Ground state of 14 particles with the Yukawa repulsion exp(−r)/r on a cone

14 identical classical particles lie on the cone z = 2ρ, ρ ≤ 1 (ρ is the distance from the z axis). Each of the 91 pairs adds v = exp(−r)/r, with r the straight-line distance. Enclose the lowest energy E₀ over all configurations.

Bounds, including the cost of any other n, are rounded outwards (lower ones down, upper ones up). Gaps come from the printed bounds, and shares of the gap are rounded so that they add up.

The tangent in r² at r = 1.83 gives v ≥ 0.21169 − 0.037038r² (rounded outwards). All points lie in a ball of squared radius 1.5625, so Σ_pairs r² ≤ 306.25, and E₀ ≥ 7.9. A regular 14-gon at ρ = 1 has the distances 0.445, 0.868, 1.247, 1.564, 1.802, 1.95, 2. Unrounded, they give v = 1.44, 0.484, 0.230, 0.134, 0.0916, 0.0730, 0.0677, so E₀ ≤ 34.9.

The best of 600 numerical descents (point group Cs), with its particles grouped by place on the meridian, and with distances and energies from the unrounded positions:
particles | ρ | z | azimuths φ (°) | nearest r | Σv within
1 | 0 | 0 | – | 0.603 | 0
1 | 0.27 | 0.54 | 300 | 0.603 | 0
1 | 0.495 | 0.991 | 120 | 0.888 | 0
2 | 0.584 | 1.168 | 12 228 | 0.843 | 0.2964
9 | 1 | 2 | 0 41 81 120 160 200 240 281 320 | 0.67 to 0.69 | 10.1341
Pairs between rows add 0.9068 (1 with 2), 0.2982 (1 with 3), 0.4151 (1 with 4), 0.4302 (1 with 5), 0.4631 (2 with 3), 1.0204 (2 with 4), 0.8561 (2 with 5), 0.9185 (3 with 4), 1.5097 (3 with 5), 3.7676 (4 with 5). The total, verified and rounded up, gives E₀ ≤ 21.0162.

Let K(x, x′) = Σ_m K_m(s, s′) cos m(φ − φ′), s being the place on the meridian. If each K_m is a positive semidefinite form in a few functions of s, then Σ_ij K, with i = j included, is a sum of squares. Subtracting it and sharing the one-body terms among the pairs gives E₀ ≥ 91 min [v − 2K(x, x′) + W(x) + W(x′)] with W = −K(x, x)/13. With functions adapted to the trial configuration above, a semidefinite program picks K at sampled positions, and the minimum is then bounded rigorously on small cells that cover all positions. Its dual, the relaxed optimum, is a pair distribution that no configuration need have. The table gives its (uncertified) particle count and mean z in zones cut midway between the rows above. Gaps are relative to 14a|v′(a)| = 17.6, with a = 0.678 the median nearest distance.
functions for m = 0, 1, … | relaxed optimum | lower bound | gap | seconds
4 2 1 | 1.94 at ≈0, 0.1 at 0.72, 0.98 at 0.88, 0.86 at 1.19, 10.12 at 2 | 16.13 | 28% | 7.1
5 3 2 1 | 1.3 at ≈0, 0.14 at 0.62, 2.19 at 0.9, 0.22 at 1.14, 10.15 at 1.99 | 18.92 | 12% | 7.4
7 5 3 2 2 1 1 | 1.04 at ≈0, 1.07 at 0.58, 1.46 at 1.03, 1.46 at 1.22, 8.97 at 2 | 20.813 | 1.2% | 9.0
9 7 6 5 4 3 2 1 1 1 | 1 at ≈0, 1 at 0.53, 1.03 at 0.99, 2.12 at 1.19, 8.85 at 2 | 20.9937 | 0.13% | 12
13 10 9 8 7 6 5 4 3 2 2 1 1 | 1 at ≈0, 1 at 0.53, 1.01 at 0.99, 2.11 at 1.18, 8.88 at 2 | 20.9975 | 0.11% | 20

A harmonic costs nothing on a thin ring where its own sum vanishes. On the trial's largest row, the unrounded angles give Σ_ij cos m(φ − φ′) = 0.0005, 0.01, 0.003, 0.0005, 0.0007, 0.01, 0.07, 0.03, 80.63, 0.05, 0.18, 0.04 for m = 1 to 12. Of the best kernel's gap of 0.0187 (with shares from unrounded values), 23% is the trial's Σ_ij K, led by m = 0 (11%) and m = 2 (5%). Passing from sampled positions to whole cells loses 61%, and the rest is pairs above the minimum.

The number n of particles with z < 1.5625 is 5 in the trial and 5.12 in the best kernel's relaxed optimum. Once n is fixed, pairs with two, one or no particles there can have separate minima. For n = 5 a new kernel gives 10 × 0.201171 + 45 × 0.2335186 + 36 × 0.2358496 ≥ 21.0106. One more kernel is made for n = 0 to 4 together and one for n = 6 to 14 together (48 s in all), and each n takes the best bound from any kernel, the earlier ones included:
n | E, at least
0 to 2 | 22.2360
3 | 21.9052
4 | 21.4253
5 | 21.0106
6 | 21.2133
7 | 21.6676
8 to 14 | 22.1325
Every ground state thus has n = 5, and any other n costs at least 0.19 more. In all, 21.0106 ≤ E₀ ≤ 21.0162, a gap of 0.032% against the tangent's 75%.